Contact forces on a line: energy bounds for AAB, ABB and AABB with masses 4 : 1

Particles on a continuous line, at zero total momentum, have H = Σpᵢ²/2mᵢ − Σgᵢⱼ δ(xᵢ − xⱼ), with ħ = 1, masses m_A = 4 and m_B = 1, and couplings g_AA = 1, g_AB = 3 and g_BB = 0. Like particles are bosons. Bound the bottom E of the spectrum of AAB, ABB and AABB, and test its stability.

Bounds given as decimals are rounded outwards (lower ones down, upper ones up), and decimal values of ε down. Percentages come from the printed numbers.

Pairs. If the kinetic energy is shared out as Σaᵢⱼpᵢⱼ², with pᵢⱼ conjugate to xᵢ − xⱼ, each attractive pair contributes at least −g²/4a. With μ the reduced mass, the naive a = 1/[2μ(N − 1)], for N particles, drops the pairs' overall motion, and Hall and Post's a = (mᵢ + mⱼ)/(2μΣm) does not. Their optimized version also mixes spectators' momenta into each pᵢⱼ (particles are numbered alphabetically). Percentages are gaps to the best upper bound, relative to its size.
For AAB, the attractive pairs AA and AB get a = (1/8, 5/16) and E ≥ −2 + 2 × (−36/5) = −82/5 (49%), or a = (2/9, 25/72) and E ≥ −9/8 + 2 × (−162/25) ≥ −14.09 (28%). With p₁₂ = (p₁ − p₂)/2 and p₁₃ = (p₁ − p₃)/2 + (1/8)p₂, the shares can be a = (0.1301, 0.4260), rounded down, and E ≥ −12.49 (13%).
For ABB, the attractive pairs AB get a = 5/16 and E ≥ 2 × (−36/5) = −72/5 (99%), or a = 25/48 and E ≥ 2 × (−108/25) = −216/25 (19%). With p₁₂ = (p₁ − p₂)/2 + (75/188)p₃, the shares can be a = 0.6186, rounded down, and E ≥ −7.275 (0.55%).
For AABB, the attractive pairs AA and AB get a = (1/12, 5/24) and E ≥ −3 + 4 × (−54/5) = −231/5 (109%), or a = (1/5, 5/16) and E ≥ −5/4 + 4 × (−36/5) = −601/20 (36%). With p₁₂ = (p₁ − p₂)/2 and p₁₃ = (p₁ − p₃)/2 + (1/5)p₂ + (3/10)p₄, the shares can be a = (0.1111, 0.3858), rounded down, and E ≥ −25.58 (16%).

Orderings. Cut space into the orderings of the particles, and split each contact's g into shares y and y′ for the two orderings that meet there. In one ordering, give the particles numbers u that step up by y from left to right. Completing the squares |∂ᵢΨ + 2mᵢuᵢΨ|², with Σmu shifted to 0, absorbs those shares and leaves the energy ε = −2[Σmu² − (Σmu)²/Σm], so E ≥ min ε. One choice is y = g/2. Another is Barta's, 2mᵢuᵢ = −∂ᵢ ln ψ for ψ = exp(−Σκᵢⱼ|xᵢ − xⱼ|) with κ = μg, and then ε is ψ's local energy. Mirror images are counted together.
For AAB, κ = 2 (AA) and 12/5 (AB).
ordering | ε for y = g/2 | 2mu from ψ | its ε
AAB | −58/9 | −22/5, −2/5, 24/5 | −349/25
ABA | −36 | −22/5, 0, 22/5 | −121/25
Halving is limited by ABA, where u = (0, 3/2, 3) and E ≥ −2[153/4 − (27/2)²/9] = −36 (226%). Barta's choice is limited by AAB, and gives E ≥ −349/25 (26%).
For ABB, κ = 12/5 (AB) and 0 (BB).
ordering | ε for y = g/2 | 2mu from ψ | its ε
ABB | −6 | −24/5, 12/5, 12/5 | −216/25
BAB | −9 | −12/5, 0, 12/5 | −144/25
Halving is limited by BAB, where u = (0, 3/2, 3) and E ≥ −2[18 − 9²/6] = −9 (24%). Barta's choice is limited by ABB, and gives E ≥ −216/25 (19%).
For AABB, κ = 2 (AA), 12/5 (AB) and 0 (BB).
ordering | ε for y = g/2 | 2mu from ψ | its ε
AABB | −54/5 | −34/5, −14/5, 24/5, 24/5 | −149/5
ABAB | −261/5 | −34/5, 0, 2, 24/5 | −89/5
ABBA | −36 | −34/5, 0, 0, 34/5 | −289/25
BAAB | −53/4 | −24/5, −2, 2, 24/5 | −601/25
Halving is limited by ABAB, where u = (0, 3/2, 3, 9/2) and E ≥ −2[117/2 − 18²/10] = −261/5 (136%). Barta's choice is limited by AABB, and gives E ≥ −149/5 (35%).

Best shares. Maximizing min ε, with y + y′ ≥ g at each contact, is a convex problem, whose solution is rounded here. The last column compares its multipliers with the orderings' probabilities in the best one-term trial state, each rounded so that they add up to 1. For AAB:
ordering | y | ε | probability
AAB | 0.5, 2.16 | −11.33 | 0.759 / 0.694
ABA | 0.84, 0.84 | −11.29 | 0.241 / 0.306
So E ≥ −11.33, and with six decimals in y, E ≥ −11.32 (2.5%, 0.05 s).
For ABB:
ordering | y | ε | probability
ABB | 1.65, 0 | −7.260 | 0.551 / 0.521
BAB | 1.35, 1.35 | −7.290 | 0.449 / 0.479
So E ≥ −7.290, and with six decimals in y, E ≥ −7.274 (0.54%, 0.01 s).
For AABB:
ordering | y | ε | probability
AABB | 0.5, 2.34, 0 | −22.47 | 0.330 / 0.287
ABAB | 0.94, 0.66, 1.82 | −22.49 | 0.308 / 0.336
ABBA | 1.18, 0, 1.18 | −22.28 | 0.076 / 0.103
BAAB | 2.06, 0.5, 2.06 | −22.35 | 0.286 / 0.274
So E ≥ −22.49, and with six decimals in y, E ≥ −22.43 (1.3%, 0.02 s).

Upper bounds. The state exp(−Σ c × gap between neighbours) is continuous if each rate c depends only on the two groups that the gap separates, and an ordering then has weight Π1/c, as does its mirror image.
For AAB, ψ has c = 22/5 (A|AB) and 24/5 (B|AA), and the weighted mean of its ε gives E ≤ −913/85. Rates (5, 4.4) give −10.97, and a sum of six such terms gives −11.04 (0.3 s).
For ABB, ψ has c = 24/5 (A|BB) and 12/5 (B|AB), and the weighted mean of its ε gives E ≤ −36/5. Rates (4.6, 2.5) give −7.226, and a sum of six such terms gives −7.235 (0.1 s).
For AABB, ψ has c = 34/5 (A|ABB), 24/5 (B|AAB), 48/5 (AA|BB) and 34/5 (AB|AB), and the weighted mean of its ε gives E ≤ −21.66. Rates (7.5, 4.6, 8.9, 7.6) give −22.01, and a sum of six such terms gives −22.14 (2.9 s).

Result. The same method bounds the fragments, whose energies are the break-up thresholds. For AAB, −11.32 ≤ E ≤ −11.04. The thresholds obey E(AB) ≥ −18/5 and E(AA) ≥ −1, so AAB is stable by at least 7.4. For ABB, −7.274 ≤ E ≤ −7.235. The thresholds obey E(AB) ≥ −18/5 and E(BB) ≥ 0, so ABB is stable by at least 3.6. For AABB, −22.43 ≤ E ≤ −22.14. The thresholds obey E(AAB) ≥ −11.32, E(ABB) ≥ −7.28, E(AB) + E(AB) ≥ −7.20 and E(BB) + E(AA) ≥ −1.00, so AABB is stable by at least 10.